A sum of squares for spinless fermions on a pentagon

The c are fermion operators, and n = c†c. There are N particles. Enclose the lowest eigenvalue E₀ of
  H = 2n₁n₂ + 2n₁n₅ + 2n₂n₃ + 2n₃n₄ + 2n₄n₅ + (c†₁c₂ + c†₁c₅ + c†₂c₃ + c†₃c₄ + c†₄c₅ + h.c.); N = 3

Bounds are rounded outwards (lower ones down, upper ones up). Unless stated otherwise, percentages come from the rounded numbers as printed.

The aim is to write the energy as a constant plus squares A†A, whose means cannot be negative. H is unchanged by complex conjugation and the site permutations (1 2 3 4 5) and (1 2)(3 5). Average the ground state over the group that these generate, and write ≃ between operators that then have equal means. Then H ≃ 10c†₁c₂ + 10n₁n₂. Take
  A₁ = 7 + 3n₂ − n₃ − 9n₄ − 9n₅ − 2c†₁c₂ + 2c†₁c₅ − 2c†₃c₂ + 2c†₃c₄ − 4c†₄c₃ − c†₄c₅ − 4c†₅c₁ − c†₅c₄ (a G condition, as squares of one-body operators are called)
    A₁†A₁ = 49 + 16n₁ + 59n₂ + 3n₃ − 40n₄ − 40n₅ − 4n₁n₂ − 20n₁n₅ − 10n₂n₃ − 54n₂n₄ − 54n₂n₅ − 2n₃n₄ + 18n₃n₅ + 160n₄n₅ − (14c†₁c₂ − 4c†₁c₄ − 22c†₁c₅ + 12c†₂c₃ + 4c†₂c₄ + 4c†₂c₅ − 20c†₃c₄ − 4c†₃c₅ − 4c†₄c₅ − 4n₁c†₂c₅ + 4n₂c†₁c₃ + 6n₂c†₁c₅ + 6n₂c†₃c₄ + 6n₂c†₄c₅ − 2n₃c†₁c₂ − 2n₃c†₁c₅ − 4n₃c†₂c₄ − 2n₃c†₄c₅ − 18n₄c†₁c₂ − 18n₄c†₁c₅ − 18n₄c†₂c₃ + 2n₄c†₃c₅ − 18n₅c†₁c₂ + 2n₅c†₁c₄ − 18n₅c†₂c₃ − 18n₅c†₃c₄ − 4c†₁c†₂c₅c₃ − 8c†₁c†₃c₄c₂ + 8c†₁c†₃c₅c₂ − 16c†₁c†₃c₅c₄ + 4c†₁c†₄c₃c₂ − 2c†₁c†₄c₅c₂ + 20c†₁c†₄c₅c₃ − 2c†₁c†₅c₄c₂ − 2c†₂c†₄c₅c₃ − 2c†₂c†₅c₄c₃ + h.c.) ≃ 49 − 2n₁ + 40c†₁c₂ + 124n₁n₂ − 90n₁n₃ + 128n₁c†₂c₃ + 64n₄c†₁c₂ + 80c†₁c†₃c₄c₂ − 40c†₁c†₄c₃c₂
  A₂ = 9c†₁c†₂ − 2c†₂c†₄ + 4c†₂c†₅ (a Q condition, as squares of pairs c†c† are called)
    A₂†A₂ = 101 − 81n₁ − 101n₂ − 4n₄ − 16n₅ + 81n₁n₂ + 4n₂n₄ + 16n₂n₅ − (18c†₁c₄ − 36c†₁c₅ − 8c†₄c₅ − 18n₂c†₁c₄ + 36n₂c†₁c₅ + 8n₂c†₄c₅ + h.c.) ≃ 101 − 202n₁ + 88c†₁c₂ − 36c†₁c₃ + 81n₁n₂ + 20n₁n₃ − 72n₁c†₂c₃ + 36n₁c†₂c₄ − 16n₄c†₁c₂
  A₃ = 4c†₁c†₃ − 6c†₁c†₄ + 4c†₂c†₅ − 5c†₄c†₅ (a Q condition)
    A₃†A₃ = 93 − 52n₁ − 16n₂ − 16n₃ − 61n₄ − 41n₅ + 16n₁n₃ + 36n₁n₄ + 16n₂n₅ + 25n₄n₅ + (30c†₁c₅ + 20c†₂c₄ + 24c†₃c₄ − 24n₁c†₃c₄ − 30n₄c†₁c₅ − 20n₅c†₂c₄ + 16c†₁c†₃c₅c₂ − 20c†₁c†₃c₅c₄ − 24c†₁c†₄c₅c₂ + h.c.) ≃ 93 − 186n₁ + 108c†₁c₂ + 40c†₁c₃ + 25n₁n₂ + 68n₁n₃ − 60n₁c†₂c₃ − 40n₁c†₂c₄ − 48n₄c†₁c₂ − 80c†₁c†₃c₄c₂ + 40c†₁c†₄c₃c₂
  (Σn − 3) ≃ −3 + 5n₁, whose mean is 0
Let W = A₁†A₁ + A₂†A₂ + A₃†A₃ + 78(Σn − 3), and compare it with the energy term by term:
operator | coefficient in W | in 24H
c†₁c₂ | 40 + 88 + 108 = 236 | 240
n₁n₂ | 124 + 81 + 25 = 230 | 240
n₁ | −2 − 202 − 186 + 78·5 = 0 | 0
n₁n₃ | −90 + 20 + 68 = −2 | 0
n₁c†₂c₃ | 128 − 72 − 60 = −4 | 0
n₄c†₁c₂ | 64 − 16 − 48 = 0 | 0
c†₁c†₄c₃c₂ | −40 + 40 = 0 | 0
c†₁c†₃c₄c₂ | 80 − 80 = 0 | 0
c†₁c₃ | −36 + 40 = 4 | 0
n₁c†₂c₄ | 36 − 40 = −4 | 0
1 | 49 + 101 + 93 + 78·(−3) = 9 | 0
So 24H ≃ W − 9 + 4c†₁c₂ − 4c†₁c₃ + 10n₁n₂ + 2n₁n₃ + 4n₁c†₂c₃ + 4n₁c†₂c₄. As ⟨W⟩ ≥ 0 and products of n's have means in [0, 1] and the other terms in [−½, ½], E₀ ≥ (−9 − 2 − 2 − 2 − 2)/24 = −17/24 ≥ −0.7084.

For an upper bound, take the state (unnormalized; a ket lists its sites' occupations, and its own creation operators stand in the order of those sites):
  |11100⟩ − 5|11010⟩ + 2|11001⟩ + 6|10110⟩ − 4|10101⟩ − 2|01110⟩ + |01101⟩ + 3|01011⟩ − 2|00111⟩ on sites 1, 2, 3, 4 and 5, with ⟨c†₁c₂⟩ = −4/25, ⟨c†₁c₅⟩ = −13/50, ⟨c†₂c₃⟩ = −11/25, ⟨c†₃c₄⟩ = −1/50, ⟨c†₄c₅⟩ = −9/25, ⟨n₁n₂⟩ = 3/10, ⟨n₁n₅⟩ = 1/5, ⟨n₂n₃⟩ = 3/50, ⟨n₃n₄⟩ = 11/25, ⟨n₄n₅⟩ = 13/100
This gives 2·(−4/25) + 2·(−13/50) + 2·(−11/25) + 2·(−1/50) + 2·(−9/25) = −62/25 from the hopping and 2·(3/10) + 2·(1/5) + 2·(3/50) + 2·(11/25) + 2·(13/100) = 113/50 from the interaction. So ⟨H⟩ = −0.22.

Hence −0.7084 ≤ E₀ ≤ −0.22, a gap of 20% of the energy that the trial state gains by hopping (2.48). Numerically (uncertified) E₀ ≈ −0.2361, so the lower bound has 97% of the slack. Of the unrounded lower bound's slack in the ground state, in shares rounded to add up, the squares in turn hold 17%, 1%, under 1%, and the leftover terms 82%.